# A lower bound from sets of anticommuting Pauli strings: one B–N π bond of the molecule C=CB=N with its B–N bond stretched to 1.40 Å

The molecule C₂H₄BN (SMILES C=CB=N, with its heavy atoms numbered from the left), with its B–N bond stretched from 1.24 to 1.40 Å. We keep 2 electrons in 2 atom-centred combinations of RHF/6-31G* orbitals, and freeze the other 26. They are 1 = p(B), 2 = p(N).

H = Σ h_pq E_pq + ½ Σ (pq|rs) (E_pq E_rs − δ_qr E_ps), where E_pq = a†_p↑ a_q↑ + a†_p↓ a_q↓. It is defined by these rounded integrals, in units of 10 millihartree, with h_pq = h_qp and (pq|rs) = (qp|rs) = (rs|pq). Any others are zero.
h11 = −48, h22 = −88, h12 = −14
(11|11) = 50, (11|22) = 32, (22|22) = 70
(12|12) = 1
(11|12) = −1, (22|12) = −1

Proved bounds are rounded outwards, and the gaps between them come from the printed numbers. Means, estimates and other approximate numbers below are rounded one at a time, so a list of them can miss its exact total in the last digit, and one that shows as zero may just be small. The bounds and gains that are used to compare choices come from unrounded coefficients, so a proof with rounded ones can differ from them. Choices that are combined are tuned again together, so their gains do not simply add.

The aim is to bound the lowest energy E with one up and one down electron from below, mainly by using which terms of H anticommute.

## Pauli strings

Give each spin orbital a qubit, and write a string as its 2 up qubits, a dot and its 2 down qubits. The Jordan–Wigner mapping turns an occupation into (1 − Z)/2, and a hop a†_p a_q + a†_q a_p into (XZ…ZX + YZ…ZY)/2, running from p to q. With fixed numbers of up and down electrons, exchanging X and Y in a half that has an even number of each, as all of ours do, leaves a string's mean unchanged, and so does exchanging the two halves, in a ground state that is even or odd under reversing all spins. So we may add up the coefficients of such equivalent strings, and later use whichever of them is convenient. Then E is the mean, in that ground state, of
−74.5 − 8.5 ZI·II + 21.5 IZ·II + 15.5 ZZ·II + 12.5 ZI·ZI + 16 ZI·IZ + 17.5 IZ·IZ − 30 XX·II + XX·ZI + XX·IZ + XX·XX

Each string P has P² = 1, so 1 ± P = (1 ± P)²/2 is a square. Bounding every string by itself gives E ≥ −74.5 − 124.5 = −199.

## A trial state

H is small enough to diagonalize numerically, so we use the ground state and its energy to choose a short trial state, allowing up to nine configurations and 36 determinants in all. For an upper bound, mix these configurations, where |↑↓⟩ means a†_1↑ a†_2↓ acting on the vacuum, and so on:
φ1 = |↑↓⟩ − |↓↑⟩
φ2 = |02⟩
φ3 = |20⟩
The determinant |↑↓⟩ has the energy −48 − 88 + 32 = −104. By the Slater–Condon rules, the lower triangle of ⟨φi|H + 104|φj⟩ is
φ1: 2
φ2: −30, −2
φ3: −30, 1, 58
Take ψ = 15 φ1 + 20 φ2 + 5 φ3. Then ⟨ψ|H + 104|ψ⟩ = −21200 and ⟨ψ|ψ⟩ = 875, so E ≤ −104 − 21200/875 ≤ −128.22.

## Using the numbers of electrons

A term c P wastes |c| + c ⟨P⟩, which we work out, like the later slacks and sums of squares, from unrounded means. In ψ, the strings with only Z waste about 62.7, because they can't all take their best signs at once, and the others waste 8.0. But the numbers of electrons are fixed, so
M↑ = ZI·II + IZ·II
is zero. So we can add ½ (M B + B M) for any B, which is the product M B without the pairs of strings that anticommute. Each string in B adds its coefficient to all its products with a single Z, so it can reduce several of them at once. We can also subtract a product (1 ± P)(1 ± P′) of commuting strings, which is a square, and wastes little if one factor nearly vanishes in ψ. We let B have a constant, each single Z and each hop with a nonzero (pq|rr), and allow every product in which P and P′ are single Z, or are ZZ that share a Z. We expect good multiples to cancel the strings whose signs are wrong for ψ, and to leave large ones with the right sign, as the next step will need those. To find the multiples, we don't use ψ, but look ahead, and tune them for a high bound together with sets of anticommuting strings of any size, with a small penalty on the products. We keep those multiples throughout, though others may suit single strings or pairs better. With multiples that were tuned numerically, together with anticommuting sets, adding
M↑ (−8.5 II·ZI − 7.75 II·IZ − II·XX)
and subtracting
2.5(1 − ZI·II)(1 − II·ZI) + 8.25(1 + IZ·II)(1 + II·IZ)
leaves the constant −85.25 and these strings.

| string | coefficient | mean in ψ |
| --- | --- | --- |
| ZI·II | −3.5 | 0.43 |
| IZ·II | 5 | −0.43 |
| ZZ·II | 15.5 | −1.00 |
| ZI·ZI | 1.5 | −0.03 |
| ZI·IZ | −0.25 | 0.03 |
| IZ·IZ | 1.5 | −0.03 |
| XX·II | −30 | 0.86 |
| XX·XX | 1 | 0.74 |

The products waste about 1.2. Now the strings with only Z waste about 8.0 and the others 6.0, and bounding each by itself gives E ≥ −85.25 − 58.25 = −143.5.

## Pairs of anticommuting strings

Two strings anticommute when the number of places at which they have different letters, neither of them I, is odd. If all the strings in A = Σ c P anticommute with each other, their cross terms cancel and A² = Σ c². So for any r ≥ √(Σ c²), r + A ≥ (r + A)²/2r ≥ 0, and the whole set costs r in place of Σ |c|. We take r to be that root, rounded up. A small term x that joins a large term z then adds only about x²/2z. So we expect a string whose mean is small to do best with a partner that is large and already has the right sign. A large string can be divided among several sets, and it is best divided in proportion to the sizes of its partners.

Searching numerically through the seven inequivalent pairs for the best bound, and then dropping any that add little, gives these.

| set | r | slack in ψ |
| --- | --- | --- |
| −3.5 ZI·II − 8.9 XX·II | 9.57 | 0.44 |
| 5 IZ·II − 12.9 XX·II | 13.84 | 0.64 |
| 1.5 ZI·ZI − 3.8 XX·II | 4.09 | 0.79 |
| −0.25 ZI·IZ − 0.6 XX·II | 0.65 | 0.13 |
| 1.5 IZ·IZ − 3.8 XX·II | 4.09 | 0.79 |

That leaves, outside any set,
15.5 ZZ·II + XX·XX
whose sizes add up to 16.5, with a slack of about 1.74 in ψ.
Hence E ≥ −85.25 − 9.57 − 13.84 − 4.09 − 0.65 − 4.09 − 16.5 = −133.99.

## Result

So −133.99 ≤ E ≤ −128.22 is proved for this Hamiltonian. The window is 5.77 wide (about 58 millihartree). Diagonalizing in floating point gives E ≈ −128.23, which isn't part of the proof.

# The same method for 5 electrons in 4 orbitals of BS at 3.35 Å

BS, with its nuclei 3.35 Å apart along z. We keep 5 electrons in 4 localized ROHF/cc-pVDZ orbitals of the doublet, and freeze the other 16. Filled in the mean field: 1 = s(S), 2 = px(S). Half filled: 3 = pz(B). Empty: 4 = px(B). Only the repulsion integrals that round to at least 30 millihartree in size are kept, and the mean field of the others is included in h.

H = Σ h_pq E_pq + ½ Σ (pq|rs) (E_pq E_rs − δ_qr E_ps), where E_pq = a†_p↑ a_q↑ + a†_p↓ a_q↓. It is defined by these rounded integrals, in units of 10 millihartree, with h_pq = h_qp and (pq|rs) = (qp|rs) = (rs|pq). Any others are zero.
h11 = −242, h22 = −187, h33 = −110, h44 = −94, h13 = −1
(11|11) = 52, (11|22) = 47, (11|33) = 20, (11|44) = 15, (22|22) = 47, (22|33) = 19, (22|44) = 15, (33|33) = 39, (33|44) = 39, (44|44) = 48
(12|12) = 10

The aim is to bound the lowest energy E with three up and two down electrons from below, mainly by using which terms of H anticommute.

## Pauli strings

Give each spin orbital a qubit, and write a string as its 4 up qubits, a dot and its 4 down qubits. With fixed numbers of up and down electrons, exchanging X and Y in a half that has an even number of each, as all of ours do, leaves a string's mean unchanged. So we may add up the coefficients of such equivalent strings, and later use whichever of them is convenient. Then E is the mean, in the ground state, of
−436.5 + 69.5 ZIII·IIII + 43.75 IZII·IIII + 6.25 IIZI·IIII + 0.5 IIIZ·IIII + 69.5 IIII·ZIII + 43.75 IIII·IZII + 6.25 IIII·IIZI + 0.5 IIII·IIIZ + 9.25 ZZII·IIII + 5 ZIZI·IIII + 3.75 ZIIZ·IIII + 13 ZIII·ZIII + 11.75 ZIII·IZII + 5 ZIII·IIZI + 3.75 ZIII·IIIZ + 4.75 IZZI·IIII + 3.75 IZIZ·IIII + 11.75 IZII·ZIII + 11.75 IZII·IZII + 4.75 IZII·IIZI + 3.75 IZII·IIIZ + 9.75 IIZZ·IIII + 5 IIZI·ZIII + 4.75 IIZI·IZII + 9.75 IIZI·IIZI + 9.75 IIZI·IIIZ + 3.75 IIIZ·ZIII + 3.75 IIIZ·IZII + 9.75 IIIZ·IIZI + 12 IIIZ·IIIZ + 9.25 IIII·ZZII + 5 IIII·ZIZI + 3.75 IIII·ZIIZ + 4.75 IIII·IZZI + 3.75 IIII·IZIZ + 9.75 IIII·IIZZ − XZXI·IIII − IIII·XZXI + 10 XXII·XXII

Bounding every string by itself gives E ≥ −436.5 − 448.5 = −885.

## A trial state

H is small enough to diagonalize numerically, so we use the ground state and its energy to choose a short trial state, allowing up to nine configurations and 36 determinants in all. For an upper bound, mix these configurations, where |220↑⟩ means a†_1↑ a†_1↓ a†_2↑ a†_2↓ a†_4↑ acting on the vacuum, and so on:
φ1 = |220↑⟩
φ2 = |↑2↓↑⟩ − |↓2↑↑⟩
The determinant |220↑⟩ has the energy −2·242 − 2·187 − 94 + 52 + 47 + 4·47 + 2·15 + 2·15 − 2·10 = −625. By the Slater–Condon rules, the lower triangle of ⟨φi|H + 625|φj⟩ is
φ1: 0
φ2: −2, 156
Take ψ = 50 φ1 + φ2. Then ⟨ψ|H + 625|ψ⟩ = −44 and ⟨ψ|ψ⟩ = 2502, so E ≤ −625 − 44/2502 ≤ −625.01.

## Using the numbers of electrons

A term c P wastes |c| + c ⟨P⟩, which we work out, like the later slacks and sums of squares, from unrounded means. In ψ, the strings with only Z waste about 248.1, because they can't all take their best signs at once, and the others waste 11.9. But the numbers of electrons are fixed, so
M↑ = 2 + ZIII·IIII + IZII·IIII + IIZI·IIII + IIIZ·IIII
M↓ = IIII·ZIII + IIII·IZII + IIII·IIZI + IIII·IIIZ
are zero. So we can add ½ (M B + B M) for any B, which is the product M B without the pairs of strings that anticommute. With multiples that were tuned numerically, together with anticommuting sets, adding
M↑ (−20 − 11.75 ZIII·IIII − 11.75 IZII·IIII + 7 IIZI·IIII + 8 IIIZ·IIII − 9.25 IIII·ZIII − 9 IIII·IZII − 2.25 IIII·IIZI − IIII·IIIZ) + M↓ (−3 − 2.75 ZIII·IIII − 2.5 IZII·IIII − 4.75 IIII·IIZI − 3.75 IIII·IIIZ)
and subtracting
(1 + ZIII·IIII)(1 + IIII·ZIII) + 0.25(1 + IZII·IIII)(1 + IIII·IZII) + 0.25(1 − IIIZ·IIII)(1 + IIII·ZIII) + (1 − IIIZ·IIII)(1 + IIII·IZII) + 2(1 − IIIZ·IIII)(1 − IIII·IIIZ) + 9.25(1 + IIII·ZIII)(1 + IIII·IZII) + 1.25(1 − IIII·IIZI)(1 − IIII·IIIZ) + 0.25(1 + IZIZ·IIII)(1 + IZII·IIIZ) + 4.25(1 + IIZZ·IIII)(1 − IIZI·ZIII) + 4.25(1 + IIZZ·IIII)(1 − IIZI·IZII) + 7.5(1 + IIZZ·IIII)(1 + IIZI·IIZI) + 8.75(1 + IIZZ·IIII)(1 + IIZI·IIIZ)
leaves the constant −533.5 and these strings.

| string | coefficient | mean in ψ |
| --- | --- | --- |
| ZIII·IIII | 25 | −1.00 |
| IIZI·IIII | 0.25 | 1.00 |
| IIIZ·IIII | −0.25 | −1.00 |
| IIII·ZIII | 37.5 | −1.00 |
| IIII·IZII | 12.25 | −1.00 |
| IIII·IIIZ | −1.25 | 1.00 |
| ZZII·IIII | −14.25 | 1.00 |
| ZIZI·IIII | 0.25 | −1.00 |
| IZIZ·IIII | −0.25 | 1.00 |
| IIIZ·ZIII | −1 | 1.00 |
| IIII·ZIZI | 0.25 | −1.00 |
| XZXI·IIII | −1 | 0.04 |
| IIII·XZXI | −1 | 0.04 |
| XXII·XXII | 10 | 0.00 |

The products waste about 0.0. Now the strings with only Z waste about 1.1 and the others 11.9, and bounding each by itself gives E ≥ −533.5 − 104.5 = −638.

## Pairs of anticommuting strings

Searching numerically through the 14 inequivalent pairs for the best bound, and then dropping any that add little, gives these.

| set | r | slack in ψ |
| --- | --- | --- |
| −14.25 ZZII·IIII − XZXI·IIII | 14.29 | 0.01 |
| 6.8 IIII·ZIII − IIII·XZXI | 6.88 | 0.05 |
| 25 ZIII·IIII + 3.7 XXII·XXII | 25.28 | 0.30 |
| 30.7 IIII·ZIII + 4.5 XXII·XXII | 31.03 | 0.35 |
| 12.25 IIII·IZII + 1.8 XXII·XXII | 12.39 | 0.14 |

That leaves, outside any set,
0.25 IIZI·IIII − 0.25 IIIZ·IIII − 1.25 IIII·IIIZ + 0.25 ZIZI·IIII − 0.25 IZIZ·IIII − IIIZ·ZIII + 0.25 IIII·ZIZI
whose sizes add up to 3.5, with a slack of about 1.00 in ψ.
Hence E ≥ −533.5 − 14.29 − 6.88 − 25.28 − 31.03 − 12.39 − 3.5 = −626.87.

Repeating the numerical search, with sets of any size, and rounding the shares gives a bound of about −626.71 (computed, not proved). That closes no more than about a tenth of the gap to the upper bound, so we keep the pairs.

The earlier tuning of the multiples and sets together, with nothing rounded or dropped, had reached about −625.69 (computed, not proved).

## Result

So −626.87 ≤ E ≤ −625.01 is proved for this Hamiltonian. The window is 1.86 wide (about 19 millihartree). Diagonalizing in floating point gives E ≈ −625.03, which isn't part of the proof.

# The same method for the π electrons of the molecule C=NSO with its O–H7 bond stretched to 2.50 Å

The molecule CH₃NOS (SMILES C=NSO), with its O–H7 bond stretched from 0.96 to 2.50 Å. Bond lengths in Å: C–N 1.26. We keep 4 electrons in 3 atom-centred combinations of RHF/6-31G orbitals, and freeze the other 36. They are 1 = p(C), 2 = p(N), 3 = p(S). Only the Coulomb integrals (pp|qq) are kept, and the mean field of the others is included in h.

H = Σ h_pq E_pq + ½ Σ (pq|rs) (E_pq E_rs − δ_qr E_ps), where E_pq = a†_p↑ a_q↑ + a†_p↓ a_q↓. It is defined by these rounded integrals, in units of 5 millihartree, with h_pq = h_qp and (pq|rs) = (qp|rs) = (rs|pq). Any others are zero.
h11 = −226, h22 = −301, h33 = −261, h12 = −32, h13 = 2, h23 = −23
(11|11) = 120, (11|22) = 70, (11|33) = 36, (22|22) = 146, (22|33) = 54, (33|33) = 86

The aim is to bound the lowest energy E with two up and two down electrons from below, mainly by using which terms of H anticommute.

## Pauli strings

Give each spin orbital a qubit, and write a string as its 3 up qubits, a dot and its 3 down qubits. With fixed numbers of up and down electrons, exchanging X and Y in a half that has an even number of each, as all of ours do, leaves a string's mean unchanged, and so does exchanging the two halves, in a ground state that is even or odd under reversing all spins. So we may add up the coefficients of such equivalent strings, and later use whichever of them is convenient. Then E is the mean, in that ground state, of
−540 + 60 ZII·III + 104 IZI·III + 128 IIZ·III + 35 ZZI·III + 18 ZIZ·III + 30 ZII·ZII + 35 ZII·IZI + 18 ZII·IIZ + 27 IZZ·III + 36.5 IZI·IZI + 27 IZI·IIZ + 21.5 IIZ·IIZ − 64 XXI·III + 4 XZX·III − 46 IXX·III

Bounding every string by itself gives E ≥ −540 − 654 = −1194.

## A trial state

H is small enough to diagonalize numerically, so we use the ground state and its energy to choose a short trial state, allowing up to nine configurations and 36 determinants in all. For an upper bound, mix these configurations, where |↑↓2⟩ means a†_1↑ a†_2↓ a†_3↑ a†_3↓ acting on the vacuum, and so on:
φ1 = |↑↓2⟩ − |↓↑2⟩
φ2 = |022⟩
φ3 = |202⟩
φ4 = |↑2↓⟩ − |↓2↑⟩
φ5 = |2↑↓⟩ − |2↓↑⟩
The determinant |↑↓2⟩ has the energy −226 − 301 − 2·261 + 86 + 70 + 2·36 + 2·54 = −713. By the Slater–Condon rules, the lower triangle of ⟨φi|H + 713|φj⟩ is
φ1: 0
φ2: −64, 37
φ3: −64, 0, 89
φ4: 46, 4, 0, 108
φ5: −4, 0, −46, 64, 170
Take ψ = 20 φ1 + 15 φ2 + 10 φ3 − 6 φ4 + 4 φ5. Then ⟨ψ|H + 713|ψ⟩ = −59319 and ⟨ψ|ψ⟩ = 1229, so E ≤ −713 − 59319/1229 ≤ −761.26.

## Using the numbers of electrons

A term c P wastes |c| + c ⟨P⟩, which we work out, like the later slacks and sums of squares, from unrounded means. In ψ, the strings with only Z waste about 386.4, and the others waste 46.3. But the numbers of electrons are fixed, so
M↑ = 1 + ZII·III + IZI·III + IIZ·III
is zero. So we can add ½ (M B + B M) for any B, which is the product M B without the pairs of strings that anticommute. With multiples that were tuned numerically, together with anticommuting sets, adding
M↑ (−45.5 − 3 ZII·III − 15 IZI·III − 12 IIZ·III − 23.75 III·ZII − 32.75 III·IZI)
and subtracting
6.25(1 − ZII·III)(1 − III·ZII) + 3.75(1 + IZI·III)(1 + III·IZI) + 21.5(1 + IIZ·III)(1 + III·IIZ) + 5.75(1 + ZZI·III)(1 − ZII·IIZ)
leaves the constant −652.75 and these strings.

| string | coefficient | mean in ψ |
| --- | --- | --- |
| ZII·III | 0.25 | 0.08 |
| IZI·III | 3.25 | −0.16 |
| IIZ·III | 27.5 | −0.92 |
| ZZI·III | 11.25 | −0.92 |
| ZIZ·III | 3 | −0.16 |
| ZII·IZI | −21.5 | 0.39 |
| XXI·III | −64 | 0.85 |
| XZX·III | 4 | −0.28 |
| IXX·III | −46 | 0.26 |

The products waste about 3.9. Now the strings with only Z waste about 22.0 and the others 46.3, and bounding each by itself gives E ≥ −652.75 − 180.75 = −833.5.

## Pairs of anticommuting strings

Searching numerically through the 16 inequivalent pairs for the best bound, and then dropping any that add little, gives these.

| set | r | slack in ψ |
| --- | --- | --- |
| 3.25 IZI·III − 4.3 XXI·III | 5.4 | 1.21 |
| 3 ZIZ·III − 4 XXI·III | 5 | 1.11 |
| −21.5 ZII·IZI − 28.4 XXI·III | 35.63 | 3.10 |
| −5.3 XXI·III + 4 XZX·III | 6.65 | 1.02 |
| 27.5 IIZ·III − 20.8 IXX·III | 34.49 | 3.90 |
| 11.25 ZZI·III − 8.5 IXX·III | 14.11 | 1.60 |
| −22 XXI·III − 16.7 IYY·III | 27.63 | 4.52 |

That leaves, outside any set,
0.25 ZII·III
whose sizes add up to 0.25, with a slack of about 0.27 in ψ.
Hence E ≥ −652.75 − 5.4 − 5 − 35.63 − 6.65 − 34.49 − 14.11 − 27.63 − 0.25 = −781.91.

## Larger sets

The same square shows that the means of anticommuting strings obey the uncertainty relation Σ ⟨P⟩² ≤ 1. The bound above, with its best shares, would be reached if each string had the mean −c/r of its set, or ±1 outside any set. A larger set can help only if those means break the relation. Repeat the numerical search, with sets of any size. Its result includes five larger sets. The table has the three with the largest r, and for comparison four random sets, cut to their three largest strings. The last column is what each would add alone to the pairs' bound (computed, not proved).

| source | strings | means that reach the bound | their sum of squares | the same sum in ψ | gain |
| --- | --- | --- | --- | --- | --- |
| the search | ZII·IZI, III·XXI, III·IYY | 0.60, 0.80, 0.60 | 1.36 | 0.94 | 7.6 |
| the search | IIZ·III, XZX·III, IXX·III | −0.80, −0.60, 0.60 | 1.36 | 0.98 | 2.1 |
| the search | ZZI·III, XZX·III, IXX·III | −0.80, −0.60, 0.60 | 1.36 | 0.98 | 1.8 |
| random | ZII·III, XXI·III, XZX·III | −1.00, 0.80, −0.60 | 2.00 | 0.81 | 0.2 |
| random | IZI·III, XXI·III, IYY·III | −0.60, 0.80, 0.60 | 1.36 | 0.82 | 1.8 |
| random | ZIZ·III, XXI·III, IYY·III | −0.60, 0.80, 0.60 | 1.36 | 0.82 | 1.6 |
| random | ZII·IZI, XXI·III, XZX·III | 0.60, 0.80, −0.60 | 1.36 | 0.95 | 2.2 |

In full, that search gives these sets.

| set | r | slack in ψ |
| --- | --- | --- |
| 27.5 IIZ·III + 2.8 XZX·III − 11.7 IXX·III | 30.02 | 1.03 |
| 11.25 ZZI·III + 1.2 XZX·III − 4.8 IXX·III | 12.29 | 0.41 |
| 3.25 IZI·III − 7.5 XXI·III − 3.5 IYY·III | 8.9 | 1.07 |
| 3 ZIZ·III − 6.9 XXI·III − 3.2 IYY·III | 8.18 | 0.98 |
| −21.5 ZII·IZI − 49.6 III·XXI − 22.8 III·IYY | 58.68 | 2.14 |

That leaves, outside any set,
0.25 ZII·III
whose sizes add up to 0.25, with a slack of about 0.27 in ψ.
Hence E ≥ −652.75 − 30.02 − 12.29 − 8.9 − 8.18 − 58.68 − 0.25 = −771.07.

## Result

So −771.07 ≤ E ≤ −761.26 is proved for this Hamiltonian. The window is 9.81 wide (about 49 millihartree). Diagonalizing in floating point gives E ≈ −761.48, which isn't part of the proof.